A sum of squares for the Ising model in a tilted field on a pentagon

Each site has a spin ½ with Pauli matrices X, Y, Z, and a string is a product of these. Enclose the lowest eigenvalue E₀ of
  (a) H = −Z₁Z₂ − Z₁Z₅ − Z₂Z₃ − Z₃Z₄ − Z₄Z₅ − 5X₁ − 5X₂ − 5X₃ − 5X₄ − 5X₅ − Z₁ − Z₂ − Z₃ − Z₄ − Z₅
  (b) H = Z₁Z₂ + Z₁Z₅ + Z₂Z₃ + Z₃Z₄ + Z₄Z₅ − X₁ − X₂ − X₃ − X₄ − X₅ − 2Z₁ − 2Z₂ − 2Z₃ − 2Z₄ − 2Z₅
  (c) H = Z₁Z₂ + Z₁Z₅ + Z₂Z₃ + Z₃Z₄ + Z₄Z₅ − 4X₁ − 4X₂ − 4X₃ − 4X₄ − 4X₅ − Z₁ − Z₂ − Z₃ − Z₄ − Z₅

Bounds are rounded outwards (lower ones down, upper ones up). Percentages come from the rounded numbers as printed.

(a) Giving each term its own lowest eigenvalue, E₀ ≥ −35. The aim is to write the energy as a constant plus squares A†A, whose means cannot be negative. H is unchanged by the site permutations (1 2 3 4 5) and (1 2)(3 5). Average the ground state over the group that these generate, and write ≃ between operators that then have equal means. Then H ≃ −5Z₁Z₂ − 25X₁ − 5Z₁. In A†A, two strings with real coefficients leave a cross term only if they commute, and a relative factor i reverses that. Take
  A₁ = 5 − Z₁Z₂ − 5X₂ − Z₂
    A₁² = 52 − 10Z₁Z₂ − 50X₂ − 10Z₂ + 2Z₁ ≃ 52 − 10Z₁Z₂ − 50X₁ − 8Z₁
Let W = A₁², and compare it with the energy term by term:
operator | coefficient in W | in 2H
Z₁Z₂ | −10 | −10
X₁ | −50 | −50
Z₁ | −8 | −10
1 | 52 | 0
So 2H ≃ W − 52 − 2Z₁. As ⟨W⟩ ≥ 0 and no string's mean exceeds 1 in size, E₀ ≥ (−52 − 2)/2 = −27.

For an upper bound, take these blocks side by side (unnormalized, with Z = 1 on ↑):
  6|↑↑⟩ + 4|↑↓⟩ + 4|↓↑⟩ + 3|↓↓⟩ on sites 1 and 5, with ⟨X₁⟩ = ⟨X₅⟩ = 72/77, ⟨Z₁⟩ = ⟨Z₅⟩ = 27/77, ⟨Z₁Z₅⟩ = 13/77
  6|↑↑⟩ + 4|↑↓⟩ + 4|↓↑⟩ + 3|↓↓⟩ on sites 2 and 3, with ⟨X₂⟩ = ⟨X₃⟩ = 72/77, ⟨Z₂⟩ = ⟨Z₃⟩ = 27/77, ⟨Z₂Z₃⟩ = 13/77
  3|↑⟩ + 2|↓⟩ on site 4, with ⟨X₄⟩ = 12/13, ⟨Z₄⟩ = 5/13
A term's mean is the product of its parts' means in the blocks. This gives ⟨H⟩ = −(27/77)·(27/77) − 13/77 − 13/77 − (27/77)·(5/13) − (5/13)·(27/77) − 5·(72/77) − 5·(72/77) − 5·(72/77) − 5·(12/13) − 5·(72/77) − 27/77 − 27/77 − 27/77 − 5/13 − 27/77 ≤ −25.8342.

Hence −27 ≤ E₀ ≤ −25.8342, a gap of 4.5% of the trial energy's depth below the spectrum's mean (at 0). Numerically (uncertified) E₀ ≈ −26.0006, so the lower bound has 86% of the slack.

(b) Term by term, E₀ ≥ −20. Average as before. Then H ≃ 5Z₁Z₂ − 5X₁ − 10Z₁. Take
  A₁ = 11 + 7Z₁Z₂ − 9X₂ − 3Z₁ − 5Z₂ − 4iY₂ − iY₁Z₂ + iZ₂Y₃
    A₁†A₁ = 303 + 184Z₁Z₂ − 158X₂ − 136Z₁ − 224Z₂ − 2Z₁X₂ − 14X₁ + 18Y₁Y₂ − 18Y₂Y₃ + 6X₁Z₂ − 2Y₁Y₃ ≃ 303 + 184Z₁Z₂ − 172X₁ − 360Z₁ + 4Z₁X₂ − 2Y₁Y₃
Let W = A₁†A₁:
operator | in W | in 36H
Z₁Z₂ | 184 | 180
X₁ | −172 | −180
Z₁ | −360 | −360
Z₁X₂ | 4 | 0
Y₁Y₃ | −2 | 0
1 | 303 | 0
So 36H ≃ W − 303 − 4Z₁Z₂ − 8X₁ − 4Z₁X₂ + 2Y₁Y₃. Thus E₀ ≥ (−303 − 4 − 8 − 4 − 2)/36 = −107/12 ≥ −8.9167.

For an upper bound, take these blocks side by side:
  5|↑↑⟩ + 3|↑↓⟩ + 3|↓↑⟩ + |↓↓⟩ on sites 1 and 5, with ⟨X₁⟩ = ⟨X₅⟩ = 9/11, ⟨Z₁⟩ = ⟨Z₅⟩ = 6/11, ⟨Z₁Z₅⟩ = 2/11
  5|↑↑↑⟩ + 3|↑↑↓⟩ + 4|↑↓↑⟩ + |↑↓↓⟩ + 3|↓↑↑⟩ + 2|↓↑↓⟩ + |↓↓↑⟩ on sites 2, 3 and 4, with ⟨X₂⟩ = ⟨X₄⟩ = 10/13, ⟨Z₂⟩ = ⟨Z₄⟩ = 37/65, ⟨X₃⟩ = 4/5, ⟨Z₃⟩ = 29/65, ⟨Z₂Z₃⟩ = ⟨Z₃Z₄⟩ = 1/13
This gives ⟨H⟩ = (6/11)·(37/65) + 2/11 + 1/13 + 1/13 + (37/65)·(6/11) − 9/11 − 10/13 − 4/5 − 10/13 − 9/11 − 2·(6/11) − 2·(37/65) − 2·(29/65) − 2·(37/65) − 2·(6/11) = −544/65 ≤ −8.3692.

Hence −8.9167 ≤ E₀ ≤ −8.3692, a gap of 6.5% of the trial energy's depth below the spectrum's mean (at 0). Numerically E₀ ≈ −8.5556, so the lower bound has 66% of the slack.

(c) Term by term, E₀ ≥ −30. Average as before. Then H ≃ 5Z₁Z₂ − 20X₁ − 5Z₁. Take
  A₁ = 16 + 2Z₂Z₃ + 2Z₃Z₄ − 15X₃ − 3Z₃
    A₁² = 498 + 64Z₂Z₃ + 64Z₃Z₄ − 480X₃ − 96Z₃ + 8Z₂Z₄ − 12Z₂ − 12Z₄ ≃ 498 + 128Z₁Z₂ − 480X₁ − 120Z₁ + 8Z₁Z₃
Let W = A₁²:
operator | in W | in 24H
Z₁Z₂ | 128 | 120
X₁ | −480 | −480
Z₁ | −120 | −120
Z₁Z₃ | 8 | 0
1 | 498 | 0
So 24H ≃ W − 498 − 8Z₁Z₂ − 8Z₁Z₃. Thus E₀ ≥ (−498 − 8 − 8)/24 = −257/12 ≥ −21.4167.

For an upper bound, take these blocks side by side:
  4|↑↑⟩ + 4|↑↓⟩ + 4|↓↑⟩ + 3|↓↓⟩ on sites 1 and 5, with ⟨X₁⟩ = ⟨X₅⟩ = 56/57, ⟨Z₁⟩ = ⟨Z₅⟩ = 7/57, ⟨Z₁Z₅⟩ = −7/57
  4|↑↑⟩ + 4|↑↓⟩ + 4|↓↑⟩ + 3|↓↓⟩ on sites 2 and 3, with ⟨X₂⟩ = ⟨X₃⟩ = 56/57, ⟨Z₂⟩ = ⟨Z₃⟩ = 7/57, ⟨Z₂Z₃⟩ = −7/57
  5|↑⟩ + 4|↓⟩ on site 4, with ⟨X₄⟩ = 40/41, ⟨Z₄⟩ = 9/41
This gives ⟨H⟩ = (7/57)·(7/57) − 7/57 − 7/57 + (7/57)·(9/41) + (9/41)·(7/57) − 4·(56/57) − 4·(56/57) − 4·(56/57) − 4·(40/41) − 4·(56/57) − 7/57 − 7/57 − 7/57 − 9/41 − 7/57 ≤ −20.5090.

Hence −21.4167 ≤ E₀ ≤ −20.5090, a gap of 4.4% of the trial energy's depth below the spectrum's mean (at 0). Numerically E₀ ≈ −20.7055, so the lower bound has 78% of the slack.